Free energy of the spin-½ XXZ model on the bilayer honeycomb lattice with two types of bond at T = 8

The infinite bilayer honeycomb lattice has sites A, B, C and D in each cell (x,y). With a bare letter meaning cell 0, the bonds of type 1 are the translates of A–B, A–C, A–C(−1,0), A–C(0,−1), B–D, B–D(−1,0) and B–D(0,−1); those of type 2 are the translates of C–D. Each site has Pauli matrices X, Y, Z, and H is the sum of XᵢXⱼ + YᵢYⱼ + 3 ZᵢZⱼ over bonds of type 1 and 2 XᵢXⱼ + 2 YᵢYⱼ + 6 ZᵢZⱼ over bonds of type 2. Bound f = −T ln tr e^(−H/T) per site.

Bounds are rounded outwards (lower ones down, upper ones up). Gaps and their scale Δ come from the printed numbers, and Δ is rounded up.

Cover the lattice with copies of a tile of N sites. The product of their Gibbs states gives Nf ≤ −T ln tr e^(−H_tile/T) + ⟨cut bonds⟩ (Gibbs–Bogoliubov). For a lower bound, put bonds related by H's symmetries in one class, and divide each coupling in the tile by the share of its class that the tiles keep. H is then the mean of that tiling's symmetric images, and as f is concave in H, Nf is at least the scaled tile's free energy.

The tile 1 = A, 2 = B, 3 = C, 4 = D has these levels, with Sᶻ = ΣZᵢ/2.
Sᶻ = 0: on ↑↑↓↓, ↑↓↑↓, ↑↓↓↑, ↓↑↑↓, ↓↑↓↑, ↓↓↑↑, [3, 0, 2, 2, 0, 0; 0, −3, 4, 2, 0, 0; 2, 4, −15, 0, 2, 2; 2, 2, 0, −15, 4, 2; 0, 0, 2, 4, −3, 0; 0, 0, 2, 2, 0, 3] gives −7 − 2√31, −9 − 2√10, −9 + 2√10, −1, 3, −7 + 2√31
Sᶻ = ±1: on ↑↑↑↓, ↑↑↓↑, ↑↓↑↑, ↓↑↑↑, [−3, 4, 2, 0; 4, −3, 0, 2; 2, 0, 3, 2; 0, 2, 2, 3] gives −3 − 2√5, 3 − 2√2, −3 + 2√5, 3 + 2√2
Sᶻ = ±2: 15
The trace is e^(2.27) + e^(1.92) + 2e^(0.93) + e^(0.33) + e^(1/8) + … ≈ 30.237, and the cut bonds average zero, so f ≤ −6.8181. Scaling 1–3, 2–4 by 3 makes the trace e^(4.21) + e^(3.39) + 2e^(1.28) + e^(9/8) + e^(0.44) + … ≈ 114.28, so f ≥ −9.4774.

These are the bounds from the tiles found to keep the most squared coupling, with times that leave out that search.
N | bonds kept | f ≥ | f ≤ | time
4 | 4 of 8 | −9.4774 | −6.8181 | 0.02 s
8 | 10 of 16 | −8.5805 | −7.0072 | 0.04 s
12 | 18 of 24 | −8.1760 | −7.2077 | 2 s

Now order the sites by y, then x, then letter. Give each a shield, a few earlier sites, and let h be its bonds to earlier sites. By strong subadditivity, f is at least the mean over sites of ⟨h⟩ − T[S(site and shield) − S(shield)]. Each term alone is at least −T ln λmax(R), where R is e^(−h/T) traced over the site.
A has the earlier neighbours C(−1,0), C(0,−1), and R has eigenvalues 2.000, 2.165, 2.695 (×2). Its shield then grows by D(−1,0), D(0,−1), C(1,−1).
B has the earlier neighbours A, D(−1,0), D(0,−1), and R has eigenvalues 2.188 (×4), 2.443 (×2), 3.593 (×2). Its shield then grows by D(1,−1), C(1,−1).
C has the earlier neighbour A, and R = 2.188. Its shield then grows by B, C(1,−1), D(1,−1), C(−1,0).
D has the earlier neighbours C, B, and R has eigenvalues 2.229, 2.621, 3.780 (×2). Its shield then grows by D(1,−1), C(1,−1), D(−1,0).
So −2 ln(2.695 × 3.593 × 2.188 × 3.780) gives f ≥ −8.77. The Markov entropy decomposition instead minimizes that mean over density matrices that agree wherever their images under H's symmetries overlap, with shields grown to k sites. Its gap to the best tiling's f ≤ −7.2077 is given relative to Δ = 2.23, the most that the best lower bound lets f lie below −T ln 2.
k | unknown averages | f ≥ | gap/Δ | time
1 | 18 | −8.3711 | 52% | 0.3 s
2 | 18 | −8.0948 | 40% | 0.4 s
3 | 57 | −7.9235 | 32% | 0.4 s
4 | 164 | −7.8315 | 28% | 0.6 s
5 | 607 | −7.7688 | 25% | 4 s

These are some uncertified averages in the density matrices that attain those bounds.
average | k = 1 | k = 2 | k = 5
⟨XX⟩ on A, B | −0.130 | −0.144 | −0.136
⟨ZZ⟩ on A, B | −0.662 | −0.656 | −0.617
⟨XX⟩ on A, C | −0.125 | −0.126 | −0.120
⟨ZZ⟩ on A, C | −0.662 | −0.621 | −0.565
⟨XX⟩ on C, D | −0.234 | −0.326 | −0.282
⟨ZZ⟩ on C, D | −0.711 | −0.754 | −0.773
⟨ZZ⟩ on C(−1,0), C(0,−1) | 0.921 | 0.903 | 0.462
⟨ZZ⟩ on A, D(−1,0) | 0.892 | 0.611 | 0.512

With translations as the only lattice symmetry, k = 4 gives −7.8461. For comparison, the high-temperature series −T ln 2 − (121/8)T⁻¹ − (45/4)T⁻² − (875/48)T⁻³ is no bound. It is set beside the bounds on f here.
T | k = 4 ≥ | tiles ≤ | series
32 | −22.668 | −22.576 | −22.665
16 | −12.109 | −11.900 | −12.084
8 | −7.832 | −7.207 | −7.647
4 | −7.121 | −5.886 | −7.542
2 | −7.166 | −5.709 | −14.040